Quantum bond vibrations in a C₁₅H₁₃ skeleton with one five-membered ring and one six-membered ring

In a Su–Schrieffer–Heeger model without Coulomb terms, 15 π electrons in all, each of spin ½, move on 15 carbon atoms, bonded along 1–2–3–4–5–6–7–8–9–10–11–3, 4–8, 5–12–13–14–15. The one-electron matrix h has −t on each of the 16 bonds, and each t is the coordinate of its own untruncated oscillator, with the potential (t − 1)²/κ and the quantum ω. In units of an unstrained bond's hopping, κ = 1 and ω = 0.1. Enclose the ground energy E, counted from the free oscillators' zero-point energy.

Bounds are rounded outwards (lower ones down, upper ones up), and both terms of a bond's energy are rounded so as to lower it. The tables' gaps come from the printed numbers.

At t = 1, det(x + h) = (x − 1)(x² − x − 1)(x² + x − 1)(x² − 2)(x⁸ + x⁷ − 10x⁶ − 10x⁵ + 27x⁴ + 25x³ − 16x² − 10x + 2). The occupied Hückel levels are −2.442, −1.829, −1.618, −1.414, −1.000, −0.723, −0.618, −0.169, the last singly, which give −19.457. A Lewis structure that doubles 2–3, 4–5, 6–7, 8–9, 10–11, 12–13, 14–15, at t = 2, gives E ≤ −7·3 = −21.

At any geometry the electrons' energy is at least −tr|X|, with X = h − μ, and tr|X| ≤ tr(A + XA⁻¹X)/2 for every matrix A > 0. That is quadratic in the t's, so H lies above a set of softened harmonic oscillators. For μ = 0 and a diagonal A, each atom adds −A/2. A bond gains −ct², with c the mean of 1/A on its two atoms, and its ground energy is −c/(1 − κc) + (ω/2)(√(1 − κc) − 1).
A = 2.5, as in McClelland's bound, gives E ≥ −15·1.25 − 16(0.6667 + 0.0113) = −29.598. Better, take A = 1.9 on the two atoms with one bond, 2.4 on the nine atoms with two bonds and 2.8 on the four atoms with three bonds:
two bonds of type 1–2: c = 215/456, 1 − κc = 241/456, energy −0.8922 − 0.0137
five bonds of type 2–2: c = 5/12, 1 − κc = 7/12, energy −0.7143 − 0.0119
six bonds of type 2–3: c = 65/168, 1 − κc = 103/168, energy −0.6311 − 0.0109
three bonds of type 3–3: c = 5/14, 1 − κc = 9/14, energy −0.5556 − 0.01
So E ≥ −(2·1.9 + 9·2.4 + 4·2.8)/2 − 2·0.9059 − 5·0.7262 − 6·0.642 − 3·0.5656 = −29.2916.

From above, relaxing the bonds to t = 1 + κp, with p the bond order, moves the levels to −3.79, −2.95, −2.61, −2.32, −1.72, −1.32, −1.19, −0.26, at an elastic cost of 6.322. From the unrounded levels, that determinant gives E ≤ −25.708, and mixing in states with one phonon and one electron–hole pair gives E ≤ −25.777 (30 ms). The tables give upper minus lower bound relative to the upper bound's gain over Hückel, here 6.320. The choice A = |X|, with μ at the Fermi level, makes the inequality exact at one geometry, but here μ lies on the half-filled level, so |X| is singular. The first two rows are worked above, and the last bound is a separate certificate with a full matrix A.
A | E ≥ | gap
a number | −29.598 | 60%
by number of bonds | −29.2916 | 56%
optimized (80 ms) | −26.262 | 7.7%

The optimized A leaves frequencies of 0.18, 0.26, 0.38, 0.40, 0.48, 0.51, 0.56, 0.62, 0.65, 0.69, 0.72, 0.72, 0.75, 0.77, 0.77, 0.79 times ω. Against the determinant it loses 0.554, 39% of that in the potential's minimum and 61% in zero-point energy, while the phonon admixture gains 0.069. Uncertified:
bonds | relaxed t | mean t in the lower bound
1–2 | 1.93 | 1.93
2–3 | 1.34 | 1.34
3–4 | 1.58 | 1.57
3–11 | 1.62 | 1.62
4–5 | 1.44 | 1.43
4–8 | 1.54 | 1.53
5–6 | 1.49 | 1.49
5–12 | 1.54 | 1.51
6–7 | 1.79 | 1.77
7–8 | 1.40 | 1.41
8–9 | 1.63 | 1.61
9–10 | 1.65 | 1.65
10–11 | 1.67 | 1.65
12–13 | 1.75 | 1.75
13–14 | 1.43 | 1.42
14–15 | 1.89 | 1.89

one change | range of relaxed t | E ≥, optimized A | E ≤ | gap
ω = 0.03 | as above | −26.018 | −25.730 | 4.6%
ω = 0.3 | as above | −26.878 | −25.893 | 15%
ω = 0.5 | as above | −27.425 | −25.991 | 22%
ω = 1 | as above | −28.659 | −26.187 | 37%
κ = 0.1 | 1.04 to 1.09 | −20.182 | −20.085 | 15%
κ = 0.2 | 1.08 to 1.18 | −20.866 | −20.714 | 12%
κ = 0.3 | 1.12 to 1.27 | −21.544 | −21.344 | 11%
κ = 1.2 | 1.39 to 2.13 | −27.619 | −27.051 | 7.5%
κ = 1.5 | 1.46 to 2.42 | −29.667 | −28.970 | 7.3%